An off-centre donor in a flat parabolic dot and a perpendicular magnetic field

The confinement has ω_x = 0.5 and ω_y = 0.5, and B = 2 lies along z. In effective atomic units and without spin, H = ½(p + A)² + 0.125(x − 1)² + 0.125y² − 1/r, with A = (−y, x). Enclose E, the lowest level, in the 2D continuum.

Bounds, including intermediate ones, are rounded outwards (lower ones down, upper ones up). Gaps and percentages come from the printed numbers.

Expanded, H = H₀ − 1/r with H₀ = ½p² + 0.625r² − 0.25x + L_z + 0.125. Its normal modes have Ω⁴ − 4.5Ω² + 0.0625 = 0, or Ω = 0.1180 and 2.118. So its spectrum starts at E₀ ≈ 1.118.

By the diamagnetic inequality, 0.49(p + A)² − 1/r ≥ −2/0.98. The rest of H is at least 0.073, so E ≥ −1.968. Giving 0.09p² to the attraction puts its level n = 1/2 at −2/0.18. Then H₀ − 0.09p² has Ω⁴ − 4.05Ω² + 0.000625 = 0, or Ω = 0.01242 and 2.012; and a classical minimum of −0.9, so it's at least 0.112. Together, E ≥ −11.000. From above, the trial function e^(−λr) with n, m = 1/2, 0 has ⟨H⟩ = 0.5λ² − 2λ + 0.125 + 0.9375/λ², and λ = 2.2 gives E ≤ −1.661.

To prove E ≥ ε, show that H − ε has no negative eigenvalue. For a share t of the kinetic energy, write H − ε = [t(p² + λ²)/2 − 1/r] + W. The bracket is diagonal in the Sturmians, which are Coulomb functions with the common exponent λ and ⟨1/r⟩ = 1. Its entries are tλn − 1, with n = radial nodes + |m| + ½, so only the first few are negative. If W ≥ 0, then W ≥ WP(PWP)⁻¹PW for any projector P (Aronszajn), and with P on a few Sturmians that leaves a finite matrix. For one function φ, with w = ⟨s, Wφ⟩ on each Sturmian s, the determinant changes sign, so that one negative eigenvalue is lifted, if ⟨φ, Wφ⟩ + Σw²/(tλn − 1) < 0. Sturmians left out of a table have w = 0.

Take t = 0.16, λ = 7 and ε = −3.4. Then H₀ − 0.08p² has Ω⁴ − 4.1Ω² + 0.0025 = 0, or Ω = 0.024695 and 2.0247; and a classical minimum of −0.4, so it's at least 0.62469. That is at least ε + tλ²/2 = 0.52, so W ≥ 0. For the single Sturmian φ with n, m = 1/2, 0, which L_z annihilates,
  Wφ = [2.94/r − 20.975 + 0.625r² − 0.25x]φ.
The table has each operator's element between s and φ at λ = 1. By scaling, w is their sum with the weights −20.975/7 ≈ −2.9964, 0.625/7³ ≈ 0.0018222 and −0.25/7² ≈ −0.0051020, plus 2.94 for s = φ.
s (n, m) | overlap | r² | x | w | tλn − 1 | w²/(tλn − 1)
1/2, 0 | 1/2 | 3/4 | 0 | 1.443 | −0.44 | −4.732
3/2, 0 | −1/2 | −9/4 | 0 | 1.494 | 0.68 | 3.282
3/2, 1 | 0 | 0 | 3√2/8 | −0.002706 | 0.68 | 1.1e-5
3/2, −1 | 0 | 0 | 3√2/8 | −0.002706 | 0.68 | 1.1e-5
5/2, 0 | 0 | 9/4 | 0 | 0.004100 | 1.8 | 9.3e-6
5/2, 1 | 0 | 0 | −√6/8 | 0.001562 | 1.8 | 1.4e-6
5/2, −1 | 0 | 0 | −√6/8 | 0.001562 | 1.8 | 1.4e-6
7/2, 0 | 0 | −3/4 | 0 | −0.001367 | 2.92 | 6.4e-7
The last column and ⟨φ, Wφ⟩ = 1.443 add up to −0.0070 < 0. That lifts the bracket's only negative entry, so E ≥ −3.4.

A mixture φ = Σ c·s does better, at t = 0.17, λ = 5 and ε = −1.8. Then H₀ − 0.085p² has Ω⁴ − 4.075Ω² + 0.00140625 = 0, or Ω = 0.0185774 and 2.01858; and a classical minimum of −17/30, so it's at least 0.45191. That covers ε + tλ²/2 = 0.325. With ⟨X⟩ for ⟨s, Xφ⟩ at λ = 5,
  w = ⟨s, Wφ⟩ = 4.15·n·c − 10.575⟨1⟩ + 0.625⟨r²⟩ − 0.25⟨x⟩, as L_z annihilates φ.
s (n, m) | c | ⟨1⟩ | ⟨r²⟩ | ⟨x⟩ | w | tλn − 1 | w²/(tλn − 1)
1/2, 0 | 20 | 2.700 | 0.2820 | 0 | 13.12 | −0.575 | −299.4
3/2, 0 | −7 | −4.500 | −1.158 | 0 | 3.289 | 0.275 | 39.34
3/2, 1 | 0 | 0 | 0 | 0.9970 | −0.2493 | 0.275 | 0.23
3/2, −1 | 0 | 0 | 0 | 0.9970 | −0.2493 | 0.275 | 0.23
5/2, 0 | 2 | 2.400 | 1.902 | 0 | −3.441 | 1.125 | 10.52
5/2, 1 | 0 | 0 | 0 | −1.2125 | 0.3031 | 1.125 | 0.082
5/2, −1 | 0 | 0 | 0 | −1.2125 | 0.3031 | 1.125 | 0.082
7/2, 0 | 0 | −0.6000 | −1.578 | 0 | 5.359 | 1.975 | 14.54
7/2, 1 | 0 | 0 | 0 | 0.6235 | −0.1559 | 1.975 | 0.012
7/2, −1 | 0 | 0 | 0 | 0.6235 | −0.1559 | 1.975 | 0.012
9/2, 0 | 0 | 0 | 0.6720 | 0 | 0.4200 | 2.825 | 0.062
9/2, 1 | 0 | 0 | 0 | −0.1342 | 0.03355 | 2.825 | 4.0e-4
9/2, −1 | 0 | 0 | 0 | −0.1342 | 0.03355 | 2.825 | 4.0e-4
11/2, 0 | 0 | 0 | −0.1200 | 0 | −0.07500 | 3.675 | 0.0015
Here Σ cw = 232.5 and the last column sums to −234.3. Their total is negative, so E ≥ −1.8.

Now P takes all Sturmians with n ≤ N. The upper bound is Rayleigh–Ritz's in the same shells, with its own λ, and both are checked in interval arithmetic.
N | functions | λ | t | lower | upper | gap/binding | seconds, given λ
1/2 | 1 | 6.5 | 0.172 | −3.4 | −1.66 | 0.62 | 0.02
3/2 | 4 | 2.9 | 0.19 | −1.706 | −1.6750 | 0.011 | 0.01
5/2 | 9 | 2.5 | 0.19 | −1.690 | −1.6770 | 0.0046 | 0.01
9/2 | 25 | 2.5 | 0.19 | −1.67821 | −1.678034 | 6.3e-5 | 0.02
13/2 | 49 | 4 | 0.18 | −1.6780538 | −1.67804974 | 1.5e-6 | 0.02
19/2 | 100 | 4 | 0.18 | −1.6780505890 | −1.6780505811 | 2.8e-9 | 0.03
With E₀ ≈ 1.11803398875, the binding energy obeys 2.7960845698 ≤ E₀ − E ≤ 2.7960845778, and relative gaps use its lower end. The earlier lower bounds fall short of the best upper one by 10% (diamagnetic inequality), 333% (shared kinetic energy), 62% (one-function projection) and 4.4% (mixture). For a host like GaAs (mass 0.067, permittivity 12.5) the energy unit is 11.7 meV, so this level lies about 32.7 meV below E₀ at 13.5 T.

Perturbation theory from −2 adds 23/64 at first order, and −0.06065 (|m| = 0) and −0.005127 (|m| = 1) at second order. Its total, −1.7064, is below the best lower bound by 1.0% of the binding energy.

Keeping only the lowest angular momenta, at N = 9/2 and the same λ, with t searched afresh:
max abs(m) | its weight in ψ at N = 19/2 (uncertified) | lower | upper
0 | 0.9987 | none found | −1.67
1 | 0.0012 | −1.67833 | −1.678026
2 | 3.0e-6 | −1.67821 | −1.678034
3 | 1.3e-8 | −1.67821 | −1.678034

The best Ritz function's moments (uncertified), with the first trial's in brackets, are ⟨1/r⟩ ≈ 4.30 (4.40), ⟨x²⟩ ≈ 0.144 (0.155), ⟨y²⟩ ≈ 0.143 (0.155), ⟨x⟩ ≈ 0.0248 (0) and ⟨L_z⟩ ≈ −7.36e-4 (0).

Varying a factor on the confining frequencies:
factor | E₀ | binding at least | at most
0.3 | 1.011 | 2.8328 | 2.8329
0.7 | 1.059 | 2.8172 | 2.8173
1 | 1.118 | 2.7960 | 2.7961
1.4 | 1.221 | 2.7530 | 2.7533

The lowest level of H + gx is concave in g, and its slope is the mean ⟨x⟩. So the chords between lower bounds at ±g and E ≤ −1.6780505811 enclose that mean.
g | lower at g | lower at −g | mean ≥ | ≤
0.07 | −1.6765593817 | −1.6800357637 | 0.0213 | 0.0284
0.007 | −1.6778793438 | −1.6782267723 | 0.02446 | 0.02518
0.0008 | −1.6780307683 | −1.6780704742 | 0.02476 | 0.02487